Cutting an acyclic C₁₄H₁₆ non-Kekulé diradical into fragments: lower bounds in the Hubbard model

The molecule is C₁₄H₁₆, with the SMILES [CH2]C=CC(=C)C=CC(=C)C(C=C)=C[CH2]. Its 14 carbons, numbered in that order, have one π orbital each, and the 13 bonds are 1–2–3–4–5, 6–7–8–9, 10–11–12, 13–14, 4–6, 8–10 and 10–13. The Hamiltonian is H = −t Σ hᵢⱼ + U Σ nᵢ↑nᵢ↓, where hᵢⱼ = Σσ (c†ᵢσ cⱼσ + h.c.) hops along a bond. Here t = 1 and U = 12, so energies are in units of t.

We bound E₀, the lowest energy of this finite lattice model with 14 π electrons, using interacting pieces of at most six atoms.

Bounds are rounded outwards (lower ones down, upper ones up). Gaps and percentages come from the printed numbers.

From above, the best determinant found, which breaks spin symmetry with |n↑ − n↓| up to 0.99, gives −2.149 and a matrix-product state of bond dimension 200 gives E₀ ≤ −2.925, with a hopping energy of −5.70. For a lower bound, put xᵢ = nᵢ − 1 and qᵢ = xᵢ²/2. Since Σxᵢ = 0, the on-site terms equal 12Σqᵢ. If H is cut into pieces, E₀ is at least the sum of their lowest eigenvalues, each taken over all electron numbers N and spins S (Anderson's bound).

Start with the bonds. Each term is shared equally among those of the 13 pieces that contain it. Like pieces share a row.

piece | how many | N, S | energy ≥
−h₁₂ + 12q₁ + 6q₂ | 3 | 2, 0 | −0.42443
−h₂₃ + 6(q₂ + q₃) | 2 | 2, 0 | −0.60556
−h₃₄ + 6q₃ + 4q₄ | 5 | 2, 0 | −0.70157
−h₄₅ + 4q₄ + 12q₅ | 2 | 2, 0 | −0.47214
−h₈,₁₀ + 4(q₈ + q₁₀) | 1 | 2, 0 | −0.82843

So E₀ ≥ −3×0.42443 − 2×0.60556 − 5×0.70157 − 2×0.47214 − 0.82843 = −7.76497. The pieces' ground states disagree: ⟨q₈⟩ is 0.026 in {8, 9} but 0.073 in {8, 10} (the symmetry-averaged trial state has 0.024). Moving a little of a term to the piece where it contributes the higher energy raises the sum.

The next table tunes the shares, then adds a free-electron piece that spans the whole graph (its minimum is −Σ|one-electron levels|), and then lets overlapping pieces trade terms Sᵢ·Sⱼ, xᵢxⱼ and longer hops that cancel in the sum. A piece that lies inside a larger one is dropped.

pieces | how many | atoms in each | equal | tuned | free piece | trades | gap/hopping energy | seconds
bonds | 13 | 2 | −7.765 | −7.397 | −7.397 | −7.397 | 78% | 1.5
stars (an atom and its neighbours) | 9 | 3–4 | −4.292 | −3.292 | −3.292 | −3.228 | 5.3% | 3.8
connected triples | 15 | 3 | −4.785 | −3.829 | −3.829 | −3.740 | 14% | 6.0
connected sets of four | 19 | 4 | −4.682 | −3.222 | −3.222 | −3.117 | 3.4% | 19
bonds with all their neighbours | 8 | 4–6 | −4.192 | −3.098 | −3.098 | −3.046 | 2.1% | 20

For the bonds with all their neighbours, the three steps remove 86%, 0% and 4% of the equal shares' gap.

Here is a whole certificate on the bonds with all their neighbours, with the shares from the column “tuned” rounded. Copies are images under the symmetry (11↔13, 12↔14). A piece's slack is its mean in the symmetry-averaged trial state less its bound.

piece | copies | N, S | energy ≥ | slack
−h₁₂ − 0.88h₂₃ − 0.26h₃₄ + 12q₁ + 12.03q₂ + 7.74q₃ − 0.08q₄ | 1 | 3, 1/2 or 5, 1/2 | −0.530 | 0.026
−0.12h₂₃ − 0.31(h₃₄ + h₄₅) − 0.16h₄₆ − 0.03q₂ + 3.69q₃ + 3.45q₄ + 4.12q₅ + 0.09q₆ | 1 | 5, 1/2 | −0.202 | 0.014
−0.43h₃₄ − 0.69h₄₅ − 0.82h₄₆ − 0.46h₆₇ + 0.57q₃ + 8.62q₄ + 7.88q₅ + 11.03q₆ − 0.16q₇ | 1 | 5, 1/2 | −0.563 | 0.029
−0.02h₄₆ − 0.04h₆₇ − 0.01h₇₈ + 0.01q₄ + 0.47q₆ + 0.37q₇ | 1 | 4, 0 | −0.019 | 0.003
−0.5h₆₇ − 0.94h₇₈ − 0.9h₈₉ − 0.52h₈,₁₀ + 0.41q₆ + 11.79q₇ + 11.02q₈ + 10.62q₉ − 0.06q₁₀ | 1 | 5, 1/2 | −0.665 | 0.032
−0.05h₇₈ − 0.1h₈₉ − 0.08h₈,₁₀ − 0.02(h₁₀,₁₁ + h₁₀,₁₃) + 1.04q₈ + 1.38q₉ + 0.76q₁₀ + 0.02(q₁₁ + q₁₃) | 1 | 6, 0 | −0.060 | 0.006
−0.2(h₈,₁₀ + h₁₀,₁₃) − 0.78h₁₀,₁₁ − h₁₁,₁₂ − 0.03q₈ + 5.65q₁₀ + 11.6q₁₁ + 12q₁₂ + 0.38q₁₃ | 2 | 4, 0 or 6, 0 | −0.534 | 0.035

So E₀ ≥ −0.530 − 0.202 − 0.563 − 0.019 − 0.665 − 0.060 − 2×0.534 = −3.107. The slacks of all copies add up to 0.180, which is this certificate's gap up to rounding, and 39% of that lies in the piece on {8, 10, 11, 12, 13} and its image. The best entry in the table of all the cuts gives −3.046 ≤ E₀ ≤ −2.925.